Sums of squares for a spin-½ chain with XXZ, ZXX, ZZ and Z terms

Each site n ∈ ℤ has a spin ½, with Pauli matrices Xₙ, Yₙ, Zₙ, and

H = Σₙ [XₙXₙ₊₁Zₙ₊₂ + ZₙXₙ₊₁Xₙ₊₂ − 0.75 ZₙZₙ₊₁ + 0.75 Zₙ].

Bound the ground-state energy per site, e, by writing H as a constant plus squares.

Bounds are rounded outwards (lower ones down, upper ones up), but values after ≈ are rounded to the nearest. Gaps come from the printed numbers.

Term by term, e ≥ −3.5. Anticommuting terms do better, with a term shared among its translates where that helps: (0.5X₁X₂Z₃ + 0.5X₂X₃Z₄ + 0.75Z₂)² = 1.0625 and (0.5Z₁X₂X₃ + 0.5Z₃X₄X₅ − 0.75Z₃Z₄)² = 1.0625, so e ≥ −√1.0625 − √1.0625 ≥ −2.062.

A square A†A has a nonnegative mean, and a Pauli string's lies in [−1, 1]. Write ≃ for equality once summed over translates.
A = 9 + Z₃ − 6Z₂Z₃ + 4X₁X₂Z₃ + 4X₃X₄Z₅ has A†A = 150 − 12Z₂ + 18Z₃ + 8X₁X₂ − 108Z₂Z₃ + 72X₁X₂Z₃ + 72X₃X₄Z₅ ≃ 150 + 6Z₁ + 8X₁X₂ − 108Z₁Z₂ + 144X₁X₂Z₃.
B = 9 + 6Z₃ − X₂X₃ + 3Z₁X₂X₃ + 4Z₂X₃X₄ + Z₃X₄X₅ has B†B = 144 − 6Z₁ + 108Z₃ − 18X₂X₃ + 12X₄X₅ + 54Z₁X₂X₃ + 72Z₂X₃X₄ + 18Z₃X₄X₅ ≃ 144 + 102Z₁ − 6X₁X₂ + 144Z₁X₂X₃.
The summand of H is then ≃ (1/144) A†A + (1/144) B†B − 49/24 − (1/72) X₁X₂, so e ≥ −49/24 − 1/72 = −37/18 ≈ −2.0556.

Matrix-product states of bond dimension χ give e ≤ −1.953 (χ = 2), −1.9818 (χ = 4) and −1.98221 (χ = 8 to 32). From its unrounded means, the best has ⟨A†A⟩ = 5.4 and ⟨B†B⟩ = 3.92. With their weights these contribute 0.0375 + 0.0272 = 0.0647 to its excess of about 0.0733 over −37/18, and the leftover strings the rest. The best product state found has −1.65674, which puts the correlation energy at about 0.32547. Gaps to −1.98221 below are fractions of that.

A semidefinite program finds the best squares built from all strings, of limited length, in a window of sites, with leftover terms of H bounded by their size:

most factors | most sites spanned | window | strings | e ≥ | gap | time
1 | 1 | 4 | 13 | −3.5 | 466% | 0.01 s
1 | 1 | 12 | 37 | −3.5 | 466% | 0.02 s
2 | 2 | 4 | 40 | −2.111 | 40% | 0.02 s
2 | 2 | 10 | 112 | −2.037 | 17% | 0.1 s
2 | 3 | 6 | 100 | −2.008 | 7.9% | 0.07 s
3 | 3 | 4 | 112 | −2.111 | 40% | 0.06 s
3 | 3 | 6 | 208 | −1.9845 | 0.70% | 0.5 s
2 | 3 | 10 | 184 | −2.001 | 5.8% | 0.4 s
3 | 3 | 8 | 304 | −1.98312 | 0.28% | 3 s
3 | 4 | 6 | 397 | −1.9836 | 0.43% | 4 s

So −1.98312 ≤ e ≤ −1.98221. The lower bound comes from the row (3, 3, 8), by a separate certificate that is not printed.

uncertified mean | best row's optimum | trial state
XₙXₙ₊₁Zₙ₊₂ | −0.383 | −0.381
ZₙXₙ₊₁Xₙ₊₂ | −0.383 | −0.381
ZₙZₙ₊₁ | 0.812 | 0.814
Zₙ | −0.811 | −0.814
XₙXₙ₊₁ | 0.376 | 0.377